The transverse-field Ising model on a 2×4 grid, at Γ = 4

With Pauli matrices on 8 sites, H = C − Γ Σ Xᵢ and C = Σ J ZᵢZⱼ over 10 bonds:
J = 1 on 1–2, 1–5, 2–3, 2–6, 3–4, 3–7, 4–8, 5–6, 6–7, 7–8
Bound the lowest energy E₀.

Bounds are rounded outwards (lower ones down, upper ones up), and the values g(b) are rounded down before they are summed. Errors come from the printed bounds.

C is least, −10, in 2 configurations, such as {2,4,5,7} down. So −10 − 8×4 = −42 ≤ E₀ ≤ −32, the energy with every X = 1. Give each site half of its bonds' energy, of size at most ½Σ|J|. Xᵢ anticommutes with that, so E₀ ≥ −4×√(4² + 1²) − 4×√(4² + 1.5²) ≥ −33.581.

No off-diagonal element is positive, so E₀ ≥ min Hψ/ψ over configurations, for any ψ > 0 (Barta). Take ψ = r^(C/2) with r = 0.8844. If flipping site i raises C by 2bᵢ, then Hψ/ψ = Σ g(bᵢ) with g(b) = −b/2 − 4×0.8844ᵇ, which is at least −4.267 at b = 3, −4.129 at 2, −4.038 at 1, −4 at 0, −4.023 at −1, −4.115 at −2, −4.283 at −3. The worst configuration at each value of C:
C | configurations | down spins of the worst | Hψ/ψ
−10 | 2 | {2,4,5,7} | 4g(3) + 4g(2) ≥ −33.584
−6 | 14 | {1,3,6} | 3g(3) + 2g(2) + g(1) + g(0) + g(−2) ≥ −33.212
−4 | 24 | {2,4,5} | g(3) + 3g(2) + 2g(1) + g(0) + g(−3) ≥ −33.013
−2 | 48 | {3,6} | 2g(3) + 2g(1) + 2g(0) + 2g(−2) ≥ −32.84
0 | 80 | {2,5} | g(3) + 2g(2) + g(1) + g(−1) + 2g(−2) + g(−3) ≥ −33.099
2 | 48 | {1,4} | 2g(2) + 2g(0) + 2g(−1) + 2g(−3) ≥ −32.87
4 | 24 | {2} | g(3) + g(0) + 2g(−1) + 3g(−2) + g(−3) ≥ −32.941
6 | 14 | {1} | g(2) + g(0) + g(−1) + 2g(−2) + 3g(−3) ≥ −33.231
10 | 2 | {} | 4g(−2) + 4g(−3) ≥ −33.592
So Barta's bound is E₀ ≥ −33.592.

The eigenvector certifies −32.64596 ≤ E₀ ≤ −32.64595. It has mean X ≈ 0.98, and weight ≈ 0.029 on the 2 minima of C. Optimized Barta and Rayleigh bounds, with sizes counted after symmetry, and errors from that upper end relative to the 0.64595 that it gains below −32:
  log ψ ∝ C (1 parameter): −33.584 (145%) and −32.6385 (1.2%)
  a weight per bond (4 parameters): −33.548 (140%) and −32.6386 (1.1%)
  + ZᵢZⱼ at distance 2 (7 parameters): −32.766 (19%) and −32.64578 (0.026%)
  + all ZᵢZⱼ (10 parameters): −32.677 (4.8%) and −32.64594 (<0.01%)
  + any function of each bᵢ (11 parameters): −32.658 (1.9%) and −32.64595 (<0.01%)
Minimizing ⟨H⟩ subject only to ⟨O†O⟩ ≥ 0 needs no enumeration. It gives −32.6555 (1.5%; 32 moments) with O spanned by 1 and single Paulis, −32.6555 (1.5%; 57 moments) with bond ZZ too and −32.64602 (0.011%; 277 moments, 0.2 s) with all bond strings.

The two simple lower bounds at other fields, each retuned:
Γ | anticommutation ≥ | r | Barta ≥ | E₀ ≤
0.25 | −10.21 | 0.412 | −10.24 | −10.10
1 | −12.87 | 0.662 | −12.92 | −11.73
3 | −26.07 | 0.8507 | −26.08 | −24.88
10 | −80.65 | 0.9514 | −80.66 | −80.25